From DQG towards DQG+T1+T2, one inequality at a time: H₃PCH₂⁺ with P–H3 at 2.8 Å, (5e, 5o)

The model geometry is Cs, with these bond lengths in Å: C–P 1.76; C–H1, C–H2 1.09; P–H3, P–H5 1.40; P–H4 1.41. Angles: H4–P–C 113°, H3–P–C 112°, H1–C–P 120°. Dihedrals: H4–P–C–H1 −89°, H3–P–C–H1 31°, H5–P–C–H1 151°. From there P–H3 is set to 2.8 Å, the pieces moving rigidly. H is the Coulomb Hamiltonian of 5 electrons in the 5 natural orbitals of a doublet CASSCF/def2-SVP solution, with 10 inner orbitals kept full. This finite model is defined by its integrals in double precision, and its lower bounds say nothing about the continuum.

Orbitals (main atomic weights):
1: σ(C–H2); C 2p 41%, H2 1s 39%
2: σ(P–H3); P 3p 50%, H3 1s 24%
3: nonbonding; C 2p 54%, H3 1s 42%
4: σ*(P–H3); H3 1s 33%, P 3p 30%, C 2p 25%
5: σ*(C–H2); H2 1s 55%, C 2p 23%

The determinant Φ with occupations |22100⟩ and unpaired spins up lies at −380.8547 hartree. E is H's lowest doublet eigenvalue, in millihartree (mEh) from there, and −E will be called the correlation energy. Starting from the DQG lower bound, how much does each short violated inequality of type T1 or T2 buy?

Energy bounds are rounded outwards (lower ones down, upper ones up). The gaps and percentages that follow come from the printed numbers.

⟨H⟩ is linear in the one- and two-electron density matrices (the moments), so its minimum under conditions that every state obeys is a lower bound, here certified in interval arithmetic. The minimizing moments are called the optimum. With annihilators a, occupations n = a†a and their total N, ⟨B†B⟩ ≥ 0 for any linear combination B of monomials aa (D), a†a† (Q) or a†a (G). For aaa (T1) or a†aa (T2), the three-electron terms cancel in ⟨B†B + BB†⟩ ≥ 0. With S_z = S = 1/2, the sum rules are ⟨X(N↑ − 3)⟩ = ⟨X(N↓ − 2)⟩ = ⟨XS₊⟩ = 0 for X = 1 or a†a.

Full CI (75 doublet functions) gives a state Ψ with the leading weights |22100⟩ 0.708, |21110⟩ 0.162, |20120⟩ 0.113, |02102⟩ 0.0054, |21020⟩ 0.0026, |20210⟩ 0.0025 and occupations 1.982, 1.599, 1.000, 0.402, 0.018. Ψ proves E ≤ −120.7846 and is numerically exact, so a lower bound's gap to that is its own slack. DQG gives E ≥ −122.602, a gap of 1.5% of the correlation energy, and DQG+T1+T2 gives E ≥ −120.7894 (0.0040%, in 2.1 s). Each step below finds a few monomials that expose a violation in the last optimum, imposes the condition on all their combinations (a small block of its matrix), and minimizes again. Progress is given as a share of the way from DQG to DQG+T1+T2. Moments are uncertified, and those of the DQG optimum include the occupations 1.980, 1.601, 1.000, 0.399, 0.020.

Step 1. The optimum violates T2 on orbitals 1 [σ(C–H2)], 3 [nonbonding] and 5 [σ*(C–H2)]. Take B₁ = a†₁↓a₅↓a₃↑ and B₂ = a†₁↓a₃↓a₁↑ (braces are anticommutators).
rounded mean of | Ψ | DQG
{B₁†, B₁} = (1−n₁↓)n₃↑n₅↓ + n₁↓(1−n₃↑)(1−n₅↓) = n₁↓ − n₁↓n₃↑ − n₁↓n₅↓ + n₃↑n₅↓ | 0.1188 | 0.1178
{B₂†, B₂} = n₁↑(1−n₁↓)n₃↓ + (1−n₁↑)n₁↓(1−n₃↓) | 0.0016 | 0.0001
{B₁†, B₂} = [(1−n₁↓) + n₁↓]a†₃↑a†₅↓a₃↓a₁↑ = a†₃↑a†₅↓a₃↓a₁↑ | 0.0067 | 0.0120
In the last column the cross term's size exceeds the Cauchy–Schwarz limit √(0.1178×0.0001) = 0.0034. For B = B₁ − 7B₂, ⟨B†B + BB†⟩ = 0.1178 + 49×0.0001 − 14×0.0120 = −0.0453, against 0.1034 in Ψ. Then E ≥ −122.592, up by 0.010, and 0.6% of the way.

Step 2. The optimum violates T1 on orbitals 1 [σ(C–H2)], 2 [σ(P–H3)], 4 [σ*(P–H3)] and 5 [σ*(C–H2)]. Take B₁ = a₅↑a₂↓a₁↑ and B₂ = a₅↑a₄↑a₁↓.
rounded mean of | Ψ | after step 1
{B₁†, B₁} = n₁↑n₂↓n₅↑ + (1−n₁↑)(1−n₂↓)(1−n₅↑) = 1 − n₁↑ − n₂↓ − n₅↑ + n₁↑n₂↓ + n₁↑n₅↑ + n₂↓n₅↑ | 0.0013 | 0.0002
{B₂†, B₂} = n₁↓n₄↑n₅↑ + (1−n₁↓)(1−n₄↑)(1−n₅↑) | 0.0003 | 0.0001
{B₁†, B₂} = [n₅↑ + (1−n₅↑)]a†₁↑a†₂↓a₄↑a₁↓ = a†₁↑a†₂↓a₄↑a₁↓ | −0.0002 | −0.0014
In the last column the cross term's size exceeds the Cauchy–Schwarz limit √(0.0002×0.0001) = 0.0001. For B = B₁ + B₂, ⟨B†B + BB†⟩ = 0.0002 + 0.0001 − 2×0.0014 = −0.0025, against 0.0012 in Ψ. Then E ≥ −122.576, up by 0.016, and 1.4% of the way.

Step 3. The optimum violates T2 on orbitals 1 [σ(C–H2)], 2 [σ(P–H3)], 4 [σ*(P–H3)] and 5 [σ*(C–H2)]. Take B₁ = a†₁↓a₅↓a₂↑ and B₂ = a†₁↓a₄↓a₁↑.
rounded mean of | Ψ | after step 2
{B₁†, B₁} = (1−n₁↓)n₂↑n₅↓ + n₁↓(1−n₂↑)(1−n₅↓) = n₁↓ − n₁↓n₂↑ − n₁↓n₅↓ + n₂↑n₅↓ | 0.1492 | 0.1481
{B₂†, B₂} = n₁↑(1−n₁↓)n₄↓ + (1−n₁↑)n₁↓(1−n₄↓) | 0.0013 | −0.0003
{B₁†, B₂} = [(1−n₁↓) + n₁↓]a†₂↑a†₅↓a₄↓a₁↑ = a†₂↑a†₅↓a₄↓a₁↑ | −0.0060 | −0.0113
The last column's −0.0003 for B₂ is already impossible, and the cross term makes it worse. For B = B₁ + 8B₂, ⟨B†B + BB†⟩ = 0.1481 − 64×0.0003 − 16×0.0113 = −0.0519, against 0.1364 in Ψ. Then E ≥ −122.558, up by 0.018, and 2.4% of the way.

Step 4. The optimum violates T1 on orbitals 1 [σ(C–H2)], 3 [nonbonding] and 5 [σ*(C–H2)]. Take B₁ = a₃↓a₁↓a₁↑ and B₂ = a₅↓a₃↑a₁↓.
rounded mean of | Ψ | after step 3
{B₁†, B₁} = n₁↑n₁↓n₃↓ + (1−n₁↑)(1−n₁↓)(1−n₃↓) = 1 − n₁↑ − n₁↓ − n₃↓ + n₁↑n₁↓ + n₁↑n₃↓ + n₁↓n₃↓ | 0.1184 | 0.1182
{B₂†, B₂} = n₁↓n₃↑n₅↓ + (1−n₁↓)(1−n₃↑)(1−n₅↓) | 0.0012 | 0.0003
{B₁†, B₂} = −[n₁↓ + (1−n₁↓)]a†₁↑a†₃↓a₅↓a₃↑ = −a†₁↑a†₃↓a₅↓a₃↑ | −0.0067 | −0.0117
In the last column the cross term's size exceeds the Cauchy–Schwarz limit √(0.1182×0.0003) = 0.0060. For B = B₁ + 7B₂, ⟨B†B + BB†⟩ = 0.1182 + 49×0.0003 − 14×0.0117 = −0.0309, against 0.0834 in Ψ. Then E ≥ −122.546, up by 0.012, and 3.1% of the way.

Step 5. The optimum violates T1 on orbitals 1 [σ(C–H2)], 2 [σ(P–H3)], 4 [σ*(P–H3)] and 5 [σ*(C–H2)]. Take B₁ = a₅↓a₄↑a₁↓ and B₂ = a₅↑a₂↓a₁↓.
rounded mean of | Ψ | after step 4
{B₁†, B₁} = n₁↓n₄↑n₅↓ + (1−n₁↓)(1−n₄↑)(1−n₅↓) = 1 − n₁↓ − n₄↑ − n₅↓ + n₁↓n₄↑ + n₁↓n₅↓ + n₄↑n₅↓ | 0.0013 | 0.0004
{B₂†, B₂} = n₁↓n₂↓n₅↑ + (1−n₁↓)(1−n₂↓)(1−n₅↑) | 0.0003 | 0.0001
{B₁†, B₂} = [n₁↓ + (1−n₁↓)]a†₄↑a†₅↓a₅↑a₂↓ = a†₄↑a†₅↓a₅↑a₂↓ | −0.0001 | −0.0012
In the last column the cross term's size exceeds the Cauchy–Schwarz limit √(0.0004×0.0001) = 0.0002. For B = B₁ + B₂, ⟨B†B + BB†⟩ = 0.0004 + 0.0001 − 2×0.0012 = −0.0019, against 0.0014 in Ψ. Then E ≥ −122.540, up by 0.006, and 3.4% of the way.

Step 6. The optimum violates T1 on orbitals 1 [σ(C–H2)], 2 [σ(P–H3)], 4 [σ*(P–H3)] and 5 [σ*(C–H2)]. Take B₁ = a₅↑a₄↓a₂↑ and B₂ = a₅↑a₁↓a₁↑.
rounded mean of | Ψ | after step 5
{B₁†, B₁} = n₂↑n₄↓n₅↑ + (1−n₂↑)(1−n₄↓)(1−n₅↑) = 1 − n₂↑ − n₄↓ − n₅↑ + n₂↑n₄↓ + n₂↑n₅↑ + n₄↓n₅↑ | 0.0303 | 0.0302
{B₂†, B₂} = n₁↑n₁↓n₅↑ + (1−n₁↑)(1−n₁↓)(1−n₅↑) | 0.0002 | 0.0000
{B₁†, B₂} = [n₅↑ + (1−n₅↑)]a†₂↑a†₄↓a₁↓a₁↑ = a†₂↑a†₄↓a₁↓a₁↑ | −0.0015 | −0.0049
In the last column B₂ has a mean square of about zero, which by Cauchy–Schwarz leaves no room for such a cross term. For B = B₁ + 4B₂, ⟨B†B + BB†⟩ = 0.0302 + 16×0.0000 − 8×0.0049 = −0.0090, against 0.0215 in Ψ. Then E ≥ −122.457, up by 0.083, and 8.0% of the way.

Step 7. The optimum violates T2 on orbitals 1 [σ(C–H2)], 3 [nonbonding] and 5 [σ*(C–H2)]. Take B₁ = a†₃↑a₃↓a₁↓ and B₂ = a†₁↑a₅↓a₁↓.
rounded mean of | Ψ | after step 6
{B₁†, B₁} = n₁↓(1−n₃↑)n₃↓ + (1−n₁↓)n₃↑(1−n₃↓) = n₃↑ − n₁↓n₃↑ + n₁↓n₃↓ − n₃↑n₃↓ | 0.1154 | 0.1153
{B₂†, B₂} = (1−n₁↑)n₁↓n₅↓ + n₁↑(1−n₁↓)(1−n₅↓) | 0.0015 | 0.0007
{B₁†, B₂} = −[n₁↓ + (1−n₁↓)]a†₁↑a†₃↓a₅↓a₃↑ = −a†₁↑a†₃↓a₅↓a₃↑ | −0.0067 | −0.0118
In the last column the cross term's size exceeds the Cauchy–Schwarz limit √(0.1153×0.0007) = 0.0090. For B = B₁ + 8B₂, ⟨B†B + BB†⟩ = 0.1153 + 64×0.0007 − 16×0.0118 = −0.0287, against 0.1042 in Ψ. Then E ≥ −122.425, up by 0.032, and 9.8% of the way.

Step 8. The optimum violates T1 on orbitals 1 [σ(C–H2)], 2 [σ(P–H3)], 4 [σ*(P–H3)] and 5 [σ*(C–H2)]. Take B₁ = a₅↓a₅↑a₂↑ and B₂ = a₅↓a₄↑a₁↑.
rounded mean of | Ψ | after step 7
{B₁†, B₁} = n₂↑n₅↑n₅↓ + (1−n₂↑)(1−n₅↑)(1−n₅↓) = 1 − n₂↑ − n₅↑ − n₅↓ + n₂↑n₅↑ + n₂↑n₅↓ + n₅↑n₅↓ | 0.1489 | 0.1465
{B₂†, B₂} = n₁↑n₄↑n₅↓ + (1−n₁↑)(1−n₄↑)(1−n₅↓) | 0.0009 | −0.0001
{B₁†, B₂} = [n₅↓ + (1−n₅↓)]a†₂↑a†₅↑a₄↑a₁↑ = a†₂↑a†₅↑a₄↑a₁↑ | −0.0058 | −0.0083
The last column's −0.0001 for B₂ is already impossible, and the cross term makes it worse. For B = B₁ + 11B₂, ⟨B†B + BB†⟩ = 0.1465 − 121×0.0001 − 22×0.0083 = −0.0482, against 0.1302 in Ψ. Then E ≥ −122.421, up by 0.004, and 10% of the way.

Some later steps, taken in the same way:
step | type | the block's lowest eigenvalue | E ≥ | of the way | gap over −E
10 | T1 | −0.00039 | −122.398 | 11% | 1.3%
15 | T1 | −0.00027 | −122.331 | 15% | 1.3%
20 | T1 | −0.00034 | −122.273 | 18% | 1.2%
30 | T1 | −0.00021 | −122.183 | 23% | 1.2%
40 | T1 | −0.00019 | −122.156 | 25% | 1.1%

At step 10, withdrawing the block of step 1, 2, 3, 4, 5, 6, 7 or 8 would cost 0.004, 0.027, under 0.001, 0.003, 0.005, 0.073, 0.033 or 0.004 mEh. After step 40, the whole matrices still have an eigenvalue of −0.0037 in T1 and −0.0049 in T2.